The best order of 5 unequal line charges on a ring

5 classical particles move on a circle of radius 1: 2 of kind A (charge q = 1), 1 of kind B (charge q = 2), 1 of kind C (charge q = 6) and 1 of kind D (charge q = 9). A pair at chord distance r adds −qq′ ln r. Find the order in the ground state, and enclose its energy E₀.

Bounds, including the cost of other orders, are rounded outwards (lower ones down, upper ones up), and the closest rival's energy down and its slack up. Percentages come from the printed bounds.

Clusters first. Each pair is best off diametrically opposite, which gives AA 1 × (−0.6931), AB 2 × (−1.3863), AC 2 × (−4.1589), AD 2 × (−6.2383), BC 1 × (−8.3178), BD 1 × (−12.4766), CD 1 × (−37.4299). So E₀ ≥ −82.49. The sum of a triple's three such pair energies has the minimum (certified as below) AAB −2.807 (×1), AAC −7.903 (×1), AAD −11.878 (×1), ABC −11.994 (×2), ABD −17.882 (×2), ACD −43.220 (×2), BCD −49.707 (×1). Each pair lies in 3 triples, and dividing the total by 3 gives E₀ ≥ −72.83. The 5 clusters of 4, divided by 3, give −65.88.

In a fixed cyclic order a pair's angle θ stays between 0 and 2π, and with r = 2 sin(θ/2) its energy has a second derivative of at least (1/4)qq′. Under shifts δ with Σqδ = 0, the pairs' Taylor terms ½ × (1/4)qq′(δ − δ′)² add up to (19/8)Σqδ², as Σq = 19. So trial angles with net torques G (per radian) bound their whole order by E ≥ E_trial − Σ (2/19)G²/q. Take AACBD at 0, 28, 95, 174, 274 degrees. For each later particle, a row gives the distance, the pair energy and the torque on that particle, each calculated from the angles.
A₁ | 0.484, 0.72599, 2.0054 | 1.475, −2.33014, 2.749 | 1.997, −1.38355, 0.0524 | 1.364, −2.79377, −4.8257
A₂ | 1.104, −0.59295, 4.5325 | 1.913, −1.29694, 0.3057 | 1.677, −4.65489, −2.9223
C₃ | 1.272, −2.88856, 7.2786 | 2, −37.42789, 0.2356
B₄ | 1.532, −7.67938, 7.5519
particle | G | slack
A₁ | 0.0189 | 3.8×10⁻⁵
A₂ | 0.0895 | 0.00084
C₃ | −0.2327 | 0.00095
B₄ | 0.0848 | 0.00038
D₅ | 0.0395 | 1.8×10⁻⁵
The rows' pair energies sum to −5.78147 − 6.54478 − 40.31645 − 7.67938. The minimum for AACBD is therefore in [−60.3244, −60.3220].

trial for AACBD | lower | upper | gap/(Σ_pairs qq′)
equal spacing | −63.0 | −54.3 | 7.3%
equilibrium rounded to 5° | −60.336 | −60.317 | 0.016%
equilibrium rounded to 1° | −60.3244 | −60.3220 | 0.0020%
equilibrium rounded to 0.1° | −60.323187 | −60.323174 | 1.1×10⁻⁵%
Here Σ_pairs qq′ = 119. Measured from the final upper bound, the cluster bounds leave 19%, 11% and 4.7%.

The closest rival, ABCAD, taken at 0, 38, 115, 185, 274, has the torques 0.032, −0.15, 0.166, −0.02, −0.028, so it can't go below its energy less its slack, −60.31446 − 0.00183 = −60.31629. Certifying all 6 orders (up to rotation and reflection) at their equilibria, in interval arithmetic, took under 0.01 s.
rank | order | spacings, each to the nearest degree | E, at least
1 | AACBD | 28, 66, 80, 100, 86 | −60.323183
2 | ABCAD | 38, 78, 70, 89, 86 | −60.31528
3 | ABDAC | 37, 98, 89, 70, 66 | −60.2989
4 | ABACD | 37, 36, 66, 137, 85 | −60.069
5 | AABCD | 27, 35, 77, 137, 85 | −60.040
6 | AABDC | 26, 35, 97, 137, 65 | −60.016
The first equilibrium's energy is at most −60.323182. So −60.323183 ≤ E₀ ≤ −60.323182, and the ground state is AACBD. Any inequivalent order costs at least 0.0079 more, about 0.0066% of Σ_pairs qq′.